Completing the square for a linear rotor in an axial field

(a) A linear rotor has H = L² + V with V = 2 cos θ + 4 cos²θ + 4 cos³θ, in units of its rotational constant. E₀ is its lowest energy with L_z = 1. Bound E₀ from below by factorizing H, and from above by a trial state.
(b) As in (a), with V = 4 cos θ + 4 cos²θ + 4 cos³θ.
(c) As in (a), with V = 16 cos θ + 4 cos²θ + 4 cos³θ.

Bounds are rounded outwards (lower ones down, upper ones up). Gaps, and the percentages by which bounds miss, come from the rounded numbers as printed.

(a) Writing ψ = f(θ) sin θ e^(iϕ) turns H into −∇² + V on f, where ∇²f = f″ + 3f′ cot θ, with weight sin³θ, and V gains the constant 2. With c = cos θ ∈ [−1, 1] and the constant 2 included, V = 4c³ + 4c² + 2c + 2.

For real W(θ), integrating ‖f′ + Wf‖² by parts gives H = A†A + U, with A = d/dθ + W and U = V + div W − W², where div W = W′ + 3W cot θ. As A†A ≥ 0, E₀ ≥ inf U, and a number lies under U if the difference can be written with no negative term.

With W = a sin θ, U = 4c³ + (a² + 4)c² + (4a + 2)c + 2 − a², and inf U is largest near a = −0.449. For W = −(1/2) sin θ,
  div W = −2c and W² = 1/4 − c²/4
  U = 4c³ + 17c²/4 + 7/4
  U − 7/4 = 4c³ + 17c²/4 = c²(4c + 17/4) ≥ 0
so E₀ ≥ 7/4 = 1.75.

With W = (kc² + bc + a) sin θ, U = k²c⁶ + 2bkc⁵ + (2ak + b² − k²)c⁴ + (2ab − 2bk + 6k + 4)c³ + (a² − 2ak − b² + 5b + 4)c² + (−2ab + 4a − 2k + 2)c − a² − b + 2, and inf U is largest near a = −0.619, b = −0.656 and k = −0.626. For W = (−16c²/25 − 33c/50 − 31/50) sin θ,
  div W = −96c³/25 − 33c²/10 − 6c/5 + 33/50 and W² = −256c⁶/625 − 528c⁵/625 − 2049c⁴/2500 + 33c³/1250 + 528c²/625 + 1023c/1250 + 961/2500
  U = 256c⁶/625 + 528c⁵/625 + 2049c⁴/2500 + 167c³/1250 − 181c²/1250 − 23c/1250 + 5689/2500
  U − 1131/500 = (c + 1/2)²[(c − 1/4)²[(256/625)(c + 25/32)² + 87/2500] + (729/2500)(c − 43/162)²] + (4/1125)(c + 17/16)² ≥ 0
so E₀ ≥ 1131/500 = 2.262.

Upper bound. The mean energy of any trial state is at least E₀. Take f = 1 − 2c/3, so that f′ = (2/3) sin θ. Averaging over the normalized measure, ⟨cⁿ⁺²⟩/⟨cⁿ⟩ = (n + 1)/(n + 5) and odd moments vanish, so ⟨c²⟩ = 1/5 and ⟨c⁴⟩ = 3/35. Then
  norm = ⟨4c²/9 − 4c/3 + 1⟩ = 4/45 + 1 = 49/45
  kinetic = ⟨−4c²/9 + 4/9⟩ = −4/45 + 4/9 = 16/45
  potential = ⟨16c⁵/9 − 32c⁴/9 − 4c³/9 + 20c²/9 − 2c/3 + 2⟩ = −32/105 + 4/9 + 2 = 674/315
and E₀ ≤ (16/45 + 674/315)/(49/45) = 786/343 < 2.2916.

A more flexible state does better. Take f = 1 − 2c/3 − c²/12, so that f′ = (c/6 + 2/3) sin θ. With ⟨c⁶⟩ = 1/21 as well,
  norm = ⟨c⁴/144 + c³/9 + 5c²/18 − 4c/3 + 1⟩ = 1/1680 + 1/18 + 1 = 5323/5040
  kinetic = ⟨−c⁴/36 − 2c³/9 − 5c²/12 + 2c/9 + 4/9⟩ = −1/420 − 1/12 + 4/9 = 113/315
  potential = ⟨c⁷/36 + 17c⁶/36 + 113c⁵/72 − 287c⁴/72 − 5c³/9 + 17c²/9 − 2c/3 + 2⟩ = 17/756 − 41/120 + 17/45 + 2 = 15563/7560
and E₀ ≤ (113/315 + 15563/7560)/(5323/5040) = 36550/15969 < 2.2889.

So 2.2620 ≤ E₀ ≤ 2.2889, a gap of 0.63% of the height above the bottom of the well (4.29). Numerically (uncertified) E₀ ≈ 2.28735. On the same scale the lower bounds 1.7500 and 2.2620 miss it by 13% and 0.59%, and the upper bounds 2.2916 and 2.2889 by 0.099% and 0.036%. In the numerical state, and for the last W, ⟨A†A⟩ makes up 2% of E₀ − 1131/500 and ⟨U − 1131/500⟩ the other 98%.

(b) With c = cos θ ∈ [−1, 1] and the constant 2 included, V = 4c³ + 4c² + 4c + 2.

With W = a sin θ, U = 4c³ + (a² + 4)c² + (4a + 4)c + 2 − a², and inf U is largest near a = −0.823. For W = −(5/6) sin θ,
  div W = −10c/3 and W² = 25/36 − 25c²/36
  U = 4c³ + 169c²/36 + 2c/3 + 47/36
  U − 5/4 = 4c³ + 169c²/36 + 2c/3 + 1/18 = (c + 1/12)²(4c + 631/157) + (49/5652)(c − 25/14)² ≥ 0
so E₀ ≥ 5/4 = 1.25.

Upper bound. Take f = 1 − c, so that f′ = sin θ. Averaging over the normalized measure, ⟨cⁿ⁺²⟩/⟨cⁿ⟩ = (n + 1)/(n + 5) and odd moments vanish, so ⟨c²⟩ = 1/5 and ⟨c⁴⟩ = 3/35. Then
  norm = ⟨c² − 2c + 1⟩ = 1/5 + 1 = 6/5
  kinetic = ⟨−c² + 1⟩ = −1/5 + 1 = 4/5
  potential = ⟨4c⁵ − 4c⁴ − 2c² + 2⟩ = −12/35 − 2/5 + 2 = 44/35
and E₀ ≤ (4/5 + 44/35)/(6/5) = 12/7 < 1.7143.

A more flexible state does better. Take f = 1 − c + c²/4, so that f′ = (1 − c/2) sin θ. With ⟨c⁶⟩ = 1/21 as well,
  norm = ⟨c⁴/16 − c³/2 + 3c²/2 − 2c + 1⟩ = 3/560 + 3/10 + 1 = 731/560
  kinetic = ⟨−c⁴/4 + c³ − 3c²/4 − c + 1⟩ = −3/140 − 3/20 + 1 = 29/35
  potential = ⟨c⁷/4 − 7c⁶/4 + 17c⁵/4 − 31c⁴/8 + c³ − c² + 2⟩ = −1/12 − 93/280 − 1/5 + 2 = 1163/840
and E₀ ≤ (29/35 + 1163/840)/(731/560) = 3718/2193 < 1.6954.

So 1.2500 ≤ E₀ ≤ 1.6954, a gap of 7.8% of the height above the bottom of the well (5.69). Numerically (uncertified) E₀ ≈ 1.68997. On the same scale the lower bound misses it by 7.7%, and the upper bounds 1.7143 and 1.6954 by 0.43% and 0.095%. In the numerical state, ⟨A†A⟩ makes up 8% of E₀ − 5/4 and ⟨U − 5/4⟩ the other 92%.

(c) With c = cos θ ∈ [−1, 1] and the constant 2 included, V = 4c³ + 4c² + 16c + 2.

With W = a sin θ, U = 4c³ + (a² + 4)c² + (4a + 16)c + 2 − a², and inf U is largest near a = −2.28. For W = −(23/10) sin θ,
  div W = −46c/5 and W² = 529/100 − 529c²/100
  U = 4c³ + 929c²/100 + 34c/5 − 329/100
  U + 489/100 = 4c³ + 929c²/100 + 34c/5 + 8/5 = 4(c + 3/5)²(c + 1) + (49/100)(c + 4/7)² ≥ 0
so E₀ ≥ −489/100 = −4.89.

Upper bound. Take f = 1 − 2c, so that f′ = 2 sin θ. Averaging over the normalized measure, ⟨cⁿ⁺²⟩/⟨cⁿ⟩ = (n + 1)/(n + 5) and odd moments vanish, so ⟨c²⟩ = 1/5. Then
  norm = ⟨4c² − 4c + 1⟩ = 4/5 + 1 = 9/5
  kinetic = ⟨−4c² + 4⟩ = −4/5 + 4 = 16/5
  potential = ⟨16c⁵ + 52c³ − 52c² + 8c + 2⟩ = −52/5 + 2 = −42/5
and E₀ ≤ (16/5 − 42/5)/(9/5) = −26/9 < −2.88.

A more flexible state does better. Take f = 1 − 4c + 4c², so that f′ = (4 − 8c) sin θ. With ⟨c⁴⟩ = 3/35 and ⟨c⁶⟩ = 1/21 as well,
  norm = ⟨16c⁴ − 32c³ + 24c² − 8c + 1⟩ = 48/35 + 24/5 + 1 = 251/35
  kinetic = ⟨−64c⁴ + 64c³ + 48c² − 64c + 16⟩ = −192/35 + 48/5 + 16 = 704/35
  potential = ⟨64c⁷ − 64c⁶ + 224c⁵ − 416c⁴ + 292c³ − 76c² + 2⟩ = −64/21 − 1248/35 − 76/5 + 2 = −1090/21
and E₀ ≤ (704/35 − 1090/21)/(251/35) = −3338/753 < −4.43.

So −4.89 ≤ E₀ ≤ −4.43, a gap of 4.1% of the height above the bottom of the well (11.3). Numerically (uncertified) E₀ ≈ −4.723. On the same scale the lower bound misses it by 1.5%, and the upper bounds −2.88 and −4.43 by 16% and 2.6%. In the numerical state, ⟨A†A⟩ makes up 13% of E₀ + 489/100 and ⟨U + 489/100⟩ the other 87%.